Blume–Capel model on the breathing pyrochlore lattice, with J₁, J₂, J₃, J₄ and D

The infinite breathing pyrochlore lattice has sites (0,0,0), (2,2,0), (2,0,2), (0,2,2), repeated with periods (5,5,0), (5,0,5) and (0,5,5), with metric R² = x² + y² + z². Each site has a spin S = 0 or ±1, and H = Σ J SᵢSⱼ + Σ D Sᵢ², counting each pair once, with couplings labelled by symmetry class.

class | R² | example | pairs per site
1 | 8 | (0,0,0) to (2,2,0) | 3/2
2 | 18 | (−3,−3,0) to (0,0,0) | 3/2
3 | 38 | (0,0,0) to (5,−3,2) | 6
4 | 50 | (0,0,0) to (−5,5,0) | 3

Bound the ground-state energy per site, E₀, for (J₁, J₂, J₃, J₄, D) = (−5, 1, 1, −1, 1), (3, 2, −1, 2, 4), (3, 2, 1, 1, 3) and (20, 5, 10, 4, 15).

With spatial averages Q = ⟨S²⟩ and C = ⟨SᵢSⱼ⟩, the energy per site is E = (3/2)J₁C₁ + (3/2)J₂C₂ + 6J₃C₃ + 3J₄C₄ + DQ. An inequality that holds in every state of a small cluster can be averaged over all the cluster's symmetry images. That makes it a linear constraint on these moments in any configuration, periodic or not. Below, a, b, c, … are the values on a cluster's sites, in order, and brackets give the classes of their pairs. Each step adds a constraint that the last optimum violates, and minimizes E again. The steps were picked from a wider search, with the final certificate known.

For (−5, 1, 1, −1, 1), E = Q − (15/2)C₁ + (3/2)C₂ + 6C₃ − 3C₄. Term by term, E ≥ −18 at the moments (Q, C₁, C₂, C₃, C₄) = (0, 1, −1, −1, 1).
On the pair a (0,0,0), b (2,2,0) [in class 1], the integer N = a−b has ⟨N⟩ = 0 and ⟨N²⟩ = 2Q − 2C₁, so N(N−1) ≥ 0 gives L₁ = Q − C₁ ≥ 0. It was −1 at the last optimum; now linear programming gives E ≥ −17 at (1, 1, −1, −1, 1).
On the triangle a (5,−5,0), b (0,0,0), c (2,0,2) [bc in class 1; ac in 3; ab in 4], (a−3b+2c)(a−3b+2c−1) ≥ 0 gives L₂ = 7Q − 6C₁ + 2C₃ − 3C₄ ≥ 0. It was −4; now E ≥ −13 at (1, 1, −1, −1, −1/3).
On the sites of L₂, −ab + ac − bc ≥ −1 in all 3³ states, so L₃ = 1 − C₁ + C₃ − C₄ ≥ 0. It was −2/3; now E ≥ −11 at (1, 1, −1, −1, −1).
On (−3,0,−3), (−3,−3,0), (0,0,0) [all pairs in class 2], ab + ac + bc ≥ −1 in all 3³ states, so L₄ = 1 + 3C₂ ≥ 0. It was −2; now E ≥ −10 at (1, 1, −1/3, −1, −1).
On (−3,−3,0), (0,0,0), (2,0,2) [bc in 1; ab in 2; ac in 3], −ab + ac − bc ≥ −1 in all 3³ states, so L₅ = 1 − C₁ − C₂ + C₃ ≥ 0. It was −2/3; now E ≥ −8 at (1, 1, −1/3, −1/3, −1/3).
The certificate is E + 8 = L₁ + 3L₃ + (3/2)L₄ + 3L₅ + (1/2)(1 − C₁), in which no term is negative. From above, a search of periodic cells suggests S = −1 where y ≡ 0 mod 2; otherwise S = +1 (8-site cell). Per cell SᵢSⱼ sums to 12 over 12, −4 over 12, −16 over 48 and −8 over 24 pairs, which matches the optimum, so E₀ = −8.
Relative to the ordering energy (a uniformly random configuration’s energy minus this one’s), 2/3 + 8 = 26/3, the gap went 115%, 104%, 58%, 35%, 23%, 0, and dropping one constraint reopens it to 2.2% (L₁), 35% (L₃), 35% (L₄) or 23% (L₅). For general couplings the multipliers are D on L₁, −3J₄ on L₃, (J₂ + 4J₃ + 2J₄)/2 on L₄, 6J₃ + 3J₄ on L₅ and (−3J₁ − 12J₃ − 2D)/2 on (1 − C₁). Varying J₃ alone, the proof holds for 1/2 ≤ J₃ ≤ 13/12.

For (3, 2, −1, 2, 4), E = 4Q + (9/2)C₁ + 3C₂ − 6C₃ + 6C₄. With L₁ to L₅, E ≥ −35/2 at (0, −1, −1/3, 1, −1).
On (0,0,0), (5,−3,2) [in class 3], (b−a)(b−a−1) ≥ 0 gives L₆ = Q − C₃ ≥ 0. It was −1; now E ≥ −27/2 at (1, −1, −1/3, 1, −1).
On (5,2,−3), (0,0,0), (5,−3,2) [ab, bc in 3; ac in 4], (a−2b+c)(a−2b+c−1) ≥ 0 gives L₇ = 3Q − 4C₃ + C₄ ≥ 0. It was −2; now E ≥ −21/2 at (1, −1, −1/3, 1/2, −1).
On (0,0,0), (−5,5,0), (−5,0,5) [all pairs in class 4], ab + ac + bc ≥ −1 in all 3³ states, so L₈ = 1 + 3C₄ ≥ 0. It was −2; now E ≥ −15/2 at (1, −1, −1/3, 2/3, −1/3).
On (0,0,0), (2,2,0), (2,0,2) [all pairs in class 1], ab + ac + bc ≥ −1 in all 3³ states, so L₉ = 1 + 3C₁ ≥ 0. It was −2; now E ≥ −9/2 at (1, −1/3, −1/3, 2/3, −1/3).
On the sites of L₇, a² + 2b² + c² − 3ab + 2ac − 3bc ≥ 0 in all 3³ states, so L₁₀ = 2Q − 3C₃ + C₄ ≥ 0. It was −1/3; now E ≥ −23/6 at (0, −1/3, −1/3, −1/9, −1/3).
On the regular tetrahedron a (0,−3,−3), b (−3,0,−3), c (−3,−3,0), d (0,0,0), add these lines, whose means follow the arrows:
  a² + b² + c² + d² → 4Q
  2(ab + ac + ad + bc + bd + cd) → 12C₂
Over 3⁴ states the least sum is 0, so L₁₁ = Q + 3C₂ ≥ 0. It was −1, but (1, −1/3, −1/3, 5/9, −1/3) still reaches −23/6.
On a (0,−3,−3), b (5,2,−3), c (0,0,0), d (2,2,0), e (5,−3,2), f (2,0,2) [cd, cf, df in 1; ac, bd, ef in 2; ad, af, bc, bf, ce, de in 3; ab, ae, be in 4], N = c+d+f−a−b−e has ⟨N⟩ = 0 and ⟨N²⟩ = 6Q + 6C₁ − 6C₂ − 12C₃ + 6C₄, so N(N−1) ≥ 0 gives L₁₂ = Q + C₁ − C₂ − 2C₃ + C₄ ≥ 0. It was −4/9; now E ≥ −5/2 at (1, −1/3, −1/3, 1/3, −1/3).
The certificate is E + 5/2 = L₈ + (1/2)L₉ + 2L₁₁ + 3L₁₂ + (1 − Q). Take S = −1 where 2x + y ≡ 0, 6, 7, 9 mod 10; otherwise S = +1 (8-site cell). Per cell SᵢSⱼ sums to −4 over 12, −4 over 12, 16 over 48 and −8 over 24 pairs, which matches the optimum, so E₀ = −5/2.
Relative to the ordering energy, 8/3 + 5/2 = 31/6, the gap went 290%, 213%, 155%, 97%, 39%, 26%, 26%, 0, and dropping one constraint reopens it to 39% (L₈), 19% (L₉), 19% (L₁₁) or 26% (L₁₂). As C₃ = 1/3 + (1/6)L₈ + (1/6)L₉ − (1/6)L₁₁ − (1/2)L₁₂ − (2/3)(1 − Q), any configuration within ε of E₀ has 1/3 − (2/3)ε ≤ C₃ ≤ 1/3 + (1/3)ε.

For (3, 2, 1, 1, 3), E = 3Q + (9/2)C₁ + 3C₂ + 6C₃ + 3C₄. With L₁ to L₁₂, E ≥ −17/2 at (0, −1/3, 0, −1, −1/3).
On (−5,2,−3), (0,0,0), (−3,5,2) [all pairs in class 3], ab + ac + bc ≥ −1 in all 3³ states, so L₁₃ = 1 + 3C₃ ≥ 0. It was −2; now E ≥ −9/2 at (0, −1/3, 0, −1/3, −1/3).
On the sites of L₈, a² + b² + c² + 2ab + 2ac + 2bc ≥ 0 in all 3³ states, so L₁₄ = Q + 2C₄ ≥ 0. It was −2/3; now E ≥ −7/2 at (0, −1/3, 0, −1/3, 0).
On the regular tetrahedron a (0,0,0), b (2,2,0), c (2,0,2), d (0,2,2), add:
  a² + b² + c² + d² → 4Q
  2(ab + ac + ad + bc + bd + cd) → 12C₁
Over 3⁴ states the least sum is 0, so L₁₅ = Q + 3C₁ ≥ 0. It was −1; now E ≥ −8/3 at (2/3, −2/9, −2/9, −1/3, −1/3).
On a (−3,0,−3), b (−5,2,−3), c (−3,−3,0), d (0,0,0), e (−5,−3,2), f (0,2,2), add:
  3(a² + c² + d²) + 2(b² + e² + f²) → 15Q
  5(ab + ce + df) → 15C₁
  6(ac + ad + cd) → 18C₂
  5(ae + af + bc + bd + cf + de) → 30C₃
  4(be + bf + ef) → 12C₄
Over 3⁶ states the least sum is 0, so L₁₆ = 5Q + 5C₁ + 6C₂ + 10C₃ + 4C₄ ≥ 0. It was −34/9; now E ≥ −5/6 at (1, −1/3, 2/9, −1/3, −1/3).
On the sites of L₁₆, add:
  a² + b² + c² + d² + e² + f² → 6Q
  3(ab + ce + df) → 9C₁
  2(ac + ad + cd) → 6C₂
  3(ae + af + bc + bd + cf + de) → 18C₃
  4(be + bf + ef) → 12C₄
Over 3⁶ states the least sum is −3, so L₁₇ = 1 + 2Q + 3C₁ + 2C₂ + 6C₃ + 4C₄ ≥ 0. It was −8/9; now E ≥ −1/2 at (1, −1/3, −1/3, 0, −1/3).
The certificate is E + 1/2 = (1/2)L₁₅ + (3/8)L₁₆ + (3/8)L₁₇ + (1/8)(1 − Q). Take S = −1 at (0,−3,−3), (2,5,−3), (0,0,0), (−8,2,0), (5,5,0), (−3,7,0), (−8,0,2), (0,2,2); otherwise S = +1, with periods (5,0,5), (5,10,−5), (−5,10,5) (16-site cell). Per cell SᵢSⱼ sums to −8 over 24, −8 over 24, 0 over 96 and −16 over 48 pairs, which matches the optimum, so E₀ = −1/2.
Relative to the ordering energy, 2 + 1/2 = 5/2, the gap went 320%, 160%, 120%, 87%, 13%, 0, and dropping one constraint reopens it to 12% (L₁₅), 28% (L₁₆) or 13% (L₁₇). For general couplings the multipliers are (J₂ − 4J₃ + 2J₄)/2 on L₈, (J₁ − 2J₃)/2 on L₁₅, (9J₂ − 12J₃)/16 on L₁₆, (36J₃ − 15J₂)/16 on L₁₇ and (8J₁ + 15J₂ − 4J₃ − 16D)/16 on (1 − Q). Varying D alone, the proof holds for D ≤ 25/8.

For (20, 5, 10, 4, 15), E = 15Q + 30C₁ + (15/2)C₂ + 60C₃ + 12C₄. With L₁ to L₁₇, E ≥ −417/26 at (1/13, −1/39, 7/13, −1/3, −1/26).
On a (0,−3,−3), b (−3,0,−3), c (−3,−3,0), d (0,0,0), e (2,2,0), f (2,0,2), g (0,2,2), add:
  7(e² + f² + g²) + a² + b² + c² + d² → 25Q
  14(ef + eg + fg) + 7(de + df + dg) → 63C₁
  2(ad + bd + cd) − 2(ab + ac + bc) → 0, in class 2
  7(ae + af + be + bg + cf + cg) → 42C₃
Over 3⁷ states the least sum is −10, so L₁₈ = 10 + 25Q + 63C₁ + 42C₃ ≥ 0. It was −48/13; now E ≥ −15 at (1, −1/3, 0, −1/3, 0).
On a (0,−3,−3), b (5,2,−3), c (0,0,0), d (2,2,0), e (5,−3,2), f (2,0,2), add:
  2(c² + d² + f²) → 6Q
  4(cd + cf + df) → 12C₁
  2(ac + bd + ef) → 6C₂
  2(ad + af + bc + bf + ce + de) → 12C₃
  ab + ae + be → 3C₄
Over 3⁶ states the least sum is −1, so L₁₉ = 1 + 6Q + 12C₁ + 6C₂ + 12C₃ + 3C₄ ≥ 0. It was −1; now E ≥ −4638/311 at (143/311, −37/311, 278/933, −1/3, −37/933).
On the sites of L₁₆, add:
  4(b² + e² + f²) + 2(a² + c² + d²) → 18Q
  6(ab + ce + df) → 18C₁
  4(ac + ad + cd) → 12C₂
  6(ae + af + bc + bd + cf + de) → 36C₃
  9(be + bf + ef) → 27C₄
Over 3⁶ states the least sum is −1, so L₂₀ = 1 + 18Q + 18C₁ + 12C₂ + 36C₃ + 27C₄ ≥ 0. It was −734/311; now E ≥ −10393/706 at (311/353, −101/353, 253/1059, −1/3, −101/1059).
The certificate is E + 10393/706 = (3281/353)L₁₃ + (1539/706)L₁₇ + (99/353)L₁₈ + (509/1412)L₁₉ + (115/1412)L₂₀. Take S = 0 at (0,2,−8), (0,0,0), (−8,2,0), (5,5,0), (−3,7,0), (2,−5,7), (−3,0,7), (0,7,7); S = −1 at (2,−5,−3), (0,−3,−3), (−3,0,−3), (7,0,−3), (5,2,−3), (2,5,−3), (0,7,−3), (−3,−3,0), (2,2,0), (−5,5,0), (0,10,0), (0,−5,5), (2,−3,5), (−5,0,5), (5,0,5), (−3,2,5), (7,2,5), (0,5,5), (2,7,5), (0,2,12); otherwise S = +1, with periods (10,10,0), (10,−10,0), (5,0,15) (48-site cell). Per cell SᵢSⱼ sums to −16 over 72, 16 over 72, −96 over 288 and 0 over 144 pairs, and the moments are (5/6, −2/9, 2/9, −1/3, 0), so −10393/706 ≤ E₀ ≤ −25/2. The gap, (1539/706)·(4/9) + (99/353)·(17/6) + (509/1412)·(2/3) + (115/1412)·(8/3) = 784/353, comes from L₁₇ = 4/9, L₁₈ = 17/6, L₁₉ = 2/3 and L₂₀ = 8/3. The search did not close it.
Relative to the ordering energy, 10 + 25/2 = 45/2, the gap went 16%, 11%, 11%, 9.9%, and dropping one constraint widens it to 60% (L₁₃), 11% (L₁₇), 10% (L₁₈), 11% (L₁₉) or 11% (L₂₀). The simpler choice of S = 0 at (0,2,−8), (0,0,0), (0,10,0), (−3,0,7); S = −1 at (0,−3,−3), (−3,0,−3), (2,5,−3), (0,7,−3), (−3,−3,0), (2,2,0), (−5,0,5), (−3,2,5), (0,5,5), (2,7,5); otherwise S = +1, with periods (5,−5,0), (10,10,0), (5,0,15) (24-site cell) has moments (5/6, −2/9, 2/9, −1/3, 1/36), so the certificate's nonzero terms are L₁₇ = 5/9, L₁₈ = 17/6, L₁₉ = 3/4 and L₂₀ = 41/12, and it lies (1539/706)·(5/9) + (99/353)·(17/6) + (509/1412)·(3/4) + (115/1412)·(41/12) = 2705/1059 above the lower bound.

The searches whose results were kept took 2 s.